Lehmann's bounds on two ¹Σ⁺ levels of NeN¹⁵⁺ at R = 0.4 bohr

Two electrons move in the continuum around fixed nuclei: Ne and N are a distance R apart, where R = 0.4. In atomic units Ĥ = h₁ + h₂ + 1/r₁₂, with h = −∇²/2 − 10/r_Ne − 7/r_N. Energies omit the nuclear repulsion, 70/0.4 = 175. The point group is C∞v, of whose rotations about the z axis only multiples of 45° are used to sort the states. In the sector ¹Σ⁺ (totally symmetric), the levels are E₀ ≤ E₁ ≤ …, with each multiplet counted once. Enclose the lowest few together.

Energy bounds are rounded outwards (lower ones and ρ down, upper ones up), and certified gaps are rounded up. The height above E₀ and its percentage come from the printed bounds.

The states of h below −7.6 are counted by the eigenvalues above 1 of its Birman–Schwinger kernel. Expanding that in 1300 Sturmians, with a bound on the rest, shows that eigenvalue number 30 is at most 0.964, so there are only 29: 9×σ + 6×π + 3×δ + φ. Gaussian orbitals |i⟩ approximate those, and 3×σ + 2×π more allow for correlation. Bounds on their residuals prove h ≥ Σ eᵢ|i⟩⟨i| − 7.6(1 − P), where P projects on all 36. These are the main ones used below, with their radius about the centre of charge, their mean inverse distance from each kind of centre (which shows where they sit) and their e:

orbital | √⟨r²⟩ | ⟨1/r_Ne⟩ | ⟨1/r_N⟩ | e
1σ | 0.226 | 9.59 | 2.87 | −68.296
2σ | 0.309 | 3.39 | 7.20 | −46.622
3σ | 0.597 | 2.73 | 1.71 | −22.927
4σ | 0.53 | 2.64 | 2.76 | −19.338
5σ | 0.75 | 1.69 | 2.22 | −17.602
6σ | 1.2 | 1.36 | 1.02 | −11.661

Without repulsion a configuration has its bare energy, the sum of its e. A state with an electron outside P is only known to lie above −68.296 − 7.6 = −75.896, a ceiling on every bound from these orbitals. Bazley's projection restores part of the repulsion: by Cauchy–Schwarz, 1/r₁₂ is at least the operator that is (Q r₁₂ Q)⁻¹ on a set Q of configurations and 0 elsewhere, so that replacement lowers every level.

Alone in Q, a configuration is lifted by 1/⟨r₁₂⟩, which is less than its true ⟨1/r₁₂⟩, while the others stay at their bare energies. The lowest few are:

sector | configuration | bare | ⟨r₁₂⟩ | bare + 1/⟨r₁₂⟩ | ⟨1/r₁₂⟩
¹Σ⁺ | (1σ)² | −68.296 − 68.296 = −136.592 | 0.2325 | −132.29 | 5.95
¹Σ⁺ | 1σ 2σ | −68.296 − 46.622 = −114.918 | 0.3796 | −112.28 | 3.60
¹Σ⁺ | (2σ)² | −46.622 − 46.622 = −93.244 | 0.3164 | −90.08 | 4.47
¹Σ⁺ | 1σ 3σ | −68.296 − 22.927 = −91.223 | 0.5375 | −89.36 | 2.59
¹Σ⁺ | 1σ 4σ | −68.296 − 19.338 = −87.634 | 0.5264 | −85.73 | 2.64
¹Σ⁺ | 1σ 5σ | −68.296 − 17.602 = −85.898 | 0.7724 | −84.60 | 1.66
¹Σ⁺ | 1σ 6σ | −68.296 − 11.661 = −79.957 | 1.062 | −79.02 | 1.31

That projection supplies a ρ ≤ Eₙ. Take the lowest n Ritz functions ψ of K correlated Gaussians, with upper bounds λ and residuals r = (Ĥ − λ)ψ. If their matrix of (Ĥ − x)(Ĥ − ρ) has k negative eigenvalues, then at least k levels lie between x and ρ, so Eₙ₋ₖ > x. That is Lehmann's bound. Even with half its kinetic energy, h is certified to stay above −124. So with T the electrons' kinetic energy and any s > 0, Ĥ + c ≥ (T + s)/2 for c = 248 + s/2. Dividing the product by Ĥ + c gives a weighted bound, in which (ρ + c)μ takes the place of ‖r‖² when x is near λ, for a certified μ ≥ 2⟨r|(T + s)⁻¹|r⟩. For comparison, "one by one" estimates the gap from applying that to single functions from the top down, each taking as its ρ the better of the result for the level above and Bazley's bound on it.

¹Σ⁺ has 12·13/2 (σ⊗σ) + 8·9/2 (π⊗π) + 3·4/2 (δ⊗δ) + 1·2/2 (φ⊗φ) = 121 configurations. With Q made from the lowest orbitals:

orbitals | size of Q | E₀ ≥ | E₁ ≥ | E₂ ≥
1 | 1 | −132.291 | −114.918 | −93.244
2 | 3 | −132.097 | −112.079 | −91.223
4 | 4 | −132.077 | −112.076 | −91.223
5 | 7 | −131.983 | −112.062 | −89.936
7 | 16 | −131.939 | −111.947 | −89.777
13 | 22 | −131.927 | −111.941 | −89.763
17 | 52 | −131.887 | −111.903 | −89.713
29 | 73 | −131.881 | −111.900 | −89.706
31 | 94 | −131.679 | −111.780 | −89.556
36 | 121 | −131.392 | −111.598 | −89.305

Take n = 2, ρ = −89.31, s = 50 and c = 273. In brackets is each Ritz value's gap to its weighted lower bound, with both rounded outwards:

K | λ₀ | λ₁ | seconds
8 | −130.073 (6.720) | −110.151 (16.858) | 0.3
16 | −130.702 (1.345) | −111.048 (4.964) | 0.5
32 | −130.802 (0.232) | −111.285 (0.775) | 1.2
64 | −130.821 (0.022) | −111.320 (0.081) | 3.2
128 | −130.8229 (0.0016) | −111.3238 (0.0061) | 9.4
256 | −130.82302 (0.00020) | −111.32414 (0.00060) | 33

At K = 256, the certified gaps compare with the estimates from the matrix's diagonal alone:

level | ‖r‖²/(ρ − λ) | unweighted gap | μ(ρ + c)/(ρ − λ) | weighted gap | one by one
E₀ | 55.8/41.51302 ≈ 1.3 | 1.4 | 4.24×10⁻⁵·183.69/41.51302 ≈ 0.00019 | 0.00020 | 0.00035
E₁ | 53.2/22.01414 ≈ 2.4 | 2.5 | 7.14×10⁻⁵·183.69/22.01414 ≈ 0.00060 | 0.00060 | 0.00060

level | leading configurations (uncertified) | best enclosure | height above E₀
E₀ | (1σ)² over 99% | [−130.82322, −130.82302] | —
E₁ | 1σ 2σ 99% | [−111.32474, −111.32414] | [19.49828, 19.49908] (±0.0021%)